Bounds on the lowest ²A₁ and ⁴B₂ levels of BeH₃⁴⁺ (60° rhombus, R = 1.25 bohr)

Three electrons move in the continuum around fixed nuclei: Be, H(1), H(2) and H(3) go round a rhombus of side R, whose angle at Be is 60°, where R = 1.25. In atomic units Ĥ = h₁ + h₂ + h₃ + 1/r₁₂ + 1/r₁₃ + 1/r₂₃, with h = −∇²/2 − 4/r_Be − 1/r_H(1) − 1/r_H(2) − 1/r_H(3). Energies omit the nuclear repulsion, 3·1/1.25 + 2·4/1.25 + 4/2.165 ≈ 10.648. The point group is C2v, with Be at (0, 0, 0.62), H(1) at (0, 0.63, −0.46), H(2) at (0, 0, −1.55) and H(3) at (0, −0.63, −0.46). In each of the sectors ²A₁ (totally symmetric) and ⁴B₂ (transforming like y), the levels are E₀ ≤ E₁ ≤ …, with each multiplet counted once. Enclose E₀.

Bounds are rounded outwards (lower ones and ρ down, upper ones up). Percentage gaps come from the printed numbers.

The simplest bound unites the centres. With the hydrogen-like g_A = −∇²/2 − 7/r_A, h = (4/7)g_Be + (1/7)g_H(1) + (1/7)g_H(2) + (1/7)g_H(3), so dropping the repulsion and filling each g's shells gives at least −55.125 for doublets (1s² 2s) and −36.75 for quartets (1s 2s 2p). The states of h below −1.17 are counted by the eigenvalues above 1 of its Birman–Schwinger kernel. Expanding that in 2024 Sturmians, with a bound on the rest, shows that eigenvalue number 30 is at most 0.982, so there are only 29: 12×a₁ + 7×b₂ + 7×b₁ + 3×a₂. Gaussian orbitals |i⟩ approximate those, and 6×a₁ + 2×b₂ + 2×b₁ + a₂ more allow for correlation. Bounds on their residuals prove h ≥ Σ eᵢ|i⟩⟨i| − 1.17(1 − P), where P projects on all 40. These are the main ones used below, with their radius about the centre of charge, their mean inverse distance from each kind of centre (which shows where they sit) and their e:

orbital | √⟨r²⟩ | ⟨1/r_Be⟩ | ⟨1/r_H(1)⟩ | ⟨1/r_H(2)⟩ | e
1a₁ | 0.736 | 3.98 | 0.82 | 0.47 | −10.084
2a₁ | 1.01 | 1.03 | 1.30 | 0.85 | −5.068
1b₂ | 1.19 | 1.01 | 1.01 | 0.55 | −4.139
1b₁ | 1.25 | 1.07 | 0.75 | 0.49 | −3.840
3a₁ | 1.7 | 1.08 | 0.56 | 0.39 | −3.395
4a₁ | 1.6 | 0.76 | 0.79 | 1.28 | −3.214
2b₂ | 1.6 | 0.78 | 0.84 | 0.61 | −2.780
5a₁ | 2.2 | 0.59 | 0.61 | 0.49 | −2.356
1a₂ | 2.0 | 0.59 | 0.59 | 0.44 | −2.265

Without repulsion a configuration has its bare energy, the sum of its e. Bazley's projection restores part of the repulsion: by Cauchy–Schwarz, 1/r₁₂ is at least the operator that is (Q r₁₂ Q)⁻¹ on a set Q of orbital pairs and 0 elsewhere. One use of it is to split Ĥ into pairs, as half the sum of hᵢ + hⱼ + 2/rᵢⱼ. Each term is then above −13.589 (³A₁) as a triplet and −16.104 (¹A₁) as a singlet. That gives (3/4)(−13.589 − 16.104) ≥ −22.270 for doublets, which have on average 3/2 pairs of each kind, and (3/2)(−13.589) ≥ −20.384 for quartets, whose three pairs are all triplets. With the three projected repulsions kept together, a state with an electron outside P is only known to lie above the other two electrons' bound plus that electron's −1.17. That is a ceiling on the bounds, at −18.044 − 1.17 = −19.214 for doublets and −14.338 − 1.17 = −15.508 for quartets. With all pairs in Q, the sectors with the lowest bounds are:

sector | lowest configuration | bare | configurations | E₀ ≥
²A₁ | (1a₁)² 2a₁ | −10.084 − 10.084 − 5.068 = −25.236 | 5790 | −21.506
²B₂ | (1a₁)² 1b₂ | −10.084 − 10.084 − 4.139 = −24.307 | 5325 | −20.528
²B₁ | (1a₁)² 1b₁ | −10.084 − 10.084 − 3.840 = −24.008 | 5325 | −20.195
²A₂ | (1a₁)² 1a₂ | −10.084 − 10.084 − 2.265 = −22.433 | 4880 | −19.283
⁴B₂ | 1a₁ 2a₁ 1b₂ | −10.084 − 5.068 − 4.139 = −19.291 | 2487 | −16.976
⁴B₁ | 1a₁ 2a₁ 1b₁ | −10.084 − 5.068 − 3.840 = −18.992 | 2487 | −16.668
⁴A₁ | 1a₁ 2a₁ 3a₁ | −10.084 − 5.068 − 3.395 = −18.547 | 2544 | −16.430
⁴A₂ | 1a₁ 1b₂ 1b₁ | −10.084 − 4.139 − 3.840 = −18.063 | 2362 | −15.695

The next bare energies in ²A₁ are (1a₁)² 3a₁ at −23.563, (1a₁)² 4a₁ at −23.382 and (1a₁)² 5a₁ at −22.524. The next bare energies in ⁴B₂ are 1a₁ 2a₁ 2b₂ at −17.932, 1a₁ 1b₂ 3a₁ at −17.618 and 1a₁ 1b₂ 4a₁ at −17.437. With Q limited to pairs of the lowest orbitals (28 s in all), the ceiling and the first two levels' bounds are:

orbitals | ²A₁ ceiling | E₀ ≥ | E₁ ≥ | ⁴B₂ ceiling | E₀ ≥ | E₁ ≥
2 | −19.492 | −21.878 | −21.718 | −15.582 | −18.552 | −17.620
3 | −19.490 | −21.874 | −21.716 | −15.582 | −17.193 | −17.145
4 | −19.487 | −21.871 | −21.713 | −15.582 | −17.193 | −17.145
6 | −19.442 | −21.799 | −20.629 | −15.551 | −17.162 | −17.117
9 | −19.435 | −21.782 | −20.558 | −15.546 | −17.083 | −16.459
13 | −19.433 | −21.779 | −20.334 | −15.545 | −17.064 | −16.009
29 | −19.415 | −21.750 | −20.290 | −15.537 | −17.043 | −15.954
34 | −19.338 | −21.647 | −20.181 | −15.519 | −17.015 | −15.920
40 | −19.214 | −21.506 | −20.046 | −15.508 | −16.976 | −15.904

For a normalized ψ of K symmetrized correlated Gaussians, λ = ⟨Ĥ⟩ is an upper bound and r = (Ĥ − λ)ψ is the residual. If λ < ρ ≤ E₁, then (Ĥ − E₀)(Ĥ − ρ) ≥ 0, which gives Temple's E₀ ≥ λ − ‖r‖²/(ρ − λ). Even with half its kinetic energy, h is certified to stay above −19.8. So with T the electrons' kinetic energy and any s > 0, Ĥ + c ≥ (T + s)/2 for c = 59.4 + s/2. Dividing the product by Ĥ + c discounts the residual's short wavelengths, and gives the weighted bound E₀ ≥ λ − μ(ρ + c)/(ρ − λ) for a certified μ ≥ 2⟨r|(T + s)⁻¹|r⟩. Both norms are rounded up far enough to cover the rounding of λ.

²A₁ has ρ = −20.046, s = 20 and c = 69.4:

K | λ | ‖r‖² | μ | Temple's bound | weighted bound | seconds
4 | −21.059 | 84.4 | 0.287 | −104.4 | −35.042 | 0.2
8 | −21.174 | 62.5 | 0.120 | −76.6 | −26.425 | 0.5
16 | −21.231 | 40.6 | 0.0521 | −55.5 | −23.401 | 1.2
32 | −21.258 | 22.6 | 0.0158 | −40.0 | −21.902 | 4.3
64 | −21.264 | 11.8 | 0.00402 | −30.96 | −21.427 | 17
128 | −21.2665 | 6.22 | 0.000906 | −26.37 | −21.3032 | 61
256 | −21.26684 | 3.10 | 0.000184 | −23.81 | −21.27428 | 260

In the last row ρ − λ = 1.22084, so the weighted bound subtracts 0.000184·49.354/1.22084 ≤ 0.00744.

⁴B₂ has ρ = −15.904, s = 20 and c = 69.4:

K | λ | ‖r‖² | μ | Temple's bound | weighted bound | seconds
4 | −16.698 | 53.9 | 0.205 | −84.6 | −30.510 | 0.3
8 | −16.833 | 36.0 | 0.0993 | −55.6 | −22.552 | 0.7
16 | −16.898 | 28.6 | 0.0514 | −45.7 | −19.665 | 1.9
32 | −16.925 | 15.6 | 0.0200 | −32.3 | −17.973 | 5.5
64 | −16.936 | 11.1 | 0.00637 | −27.7 | −17.267 | 19
128 | −16.9390 | 6.09 | 0.00193 | −22.83 | −17.0388 | 67
256 | −16.9399 | 2.84 | 0.000457 | −19.69 | −16.9636 | 260

In the last row ρ − λ = 1.0359, so the weighted bound subtracts 0.000457·53.496/1.0359 ≤ 0.0237.

Here are the lower bounds together. In brackets is each one's gap to the best upper bound, relative to the ionization energy (the ion's ground energy, from a separate trial function, less this level's upper bound: −17.831 + 21.266 = 3.435 for ²A₁) and the mean electron repulsion (2.185 for ⁴B₂).

method | ²A₁ | ⁴B₂
united centres | −55.125 (986%) | −36.75 (907%)
bare | −25.236 (116%) | −19.291 (108%)
pairs | −22.270 (29%) | −20.384 (158%)
Bazley, 40 orbitals | −21.506 (7.0%) | −16.976 (1.7%)
Temple | −23.81 (74%) | −19.69 (126%)
weighted | −21.27428 (0.22%) | −16.9636 (1.1%)
E₀ ∈ | [−21.27428, −21.26684] | [−16.9636, −16.9399]

⁴B₂ − ²A₁ is in [4.30324, 4.33438], and the first row whose bound on ⁴B₂ proves that order is "bare". Adding at least 10.647 for the centres puts ²A₁ above −10.628, at least 3.469 above separated ground-state Be²⁺ + H + H⁺ + H⁺ (at most −(4 − 5/16)² − 1/2 ≤ −14.097, by a screened 1s² trial function). Adding at least 10.647 for the centres puts ⁴B₂ above −6.317, at least 2.683 above separated ground-state Be³⁺ + H + H + H⁺ (−8 − 1/2 − 1/2 = −9). The lowest doublet is ²A₁, as the same methods give ²B₂ ≥ −20.528, ²B₁ ≥ −20.195 and ²A₂ ≥ −19.283. The lowest quartet is ⁴B₂, as the same methods give ⁴B₁ ≥ −16.668, ⁴A₁ ≥ −16.430 and ⁴A₂ ≥ −15.695. The last trial functions have these means, which are not bounds (Σ runs over the electrons or their pairs, and equivalent centres are averaged):

state | kinetic energy | r₁₂ | Σ1/rᵢⱼ | Σ1/r_Be | Σ1/r_H(1) | Σ1/r_H(2)
²A₁ | 15.332 | 1.28 | 3.640 | 8.147 | 2.841 | 1.967
⁴B₂ | 11.691 | 1.61 | 2.185 | 5.699 | 3.028 | 1.963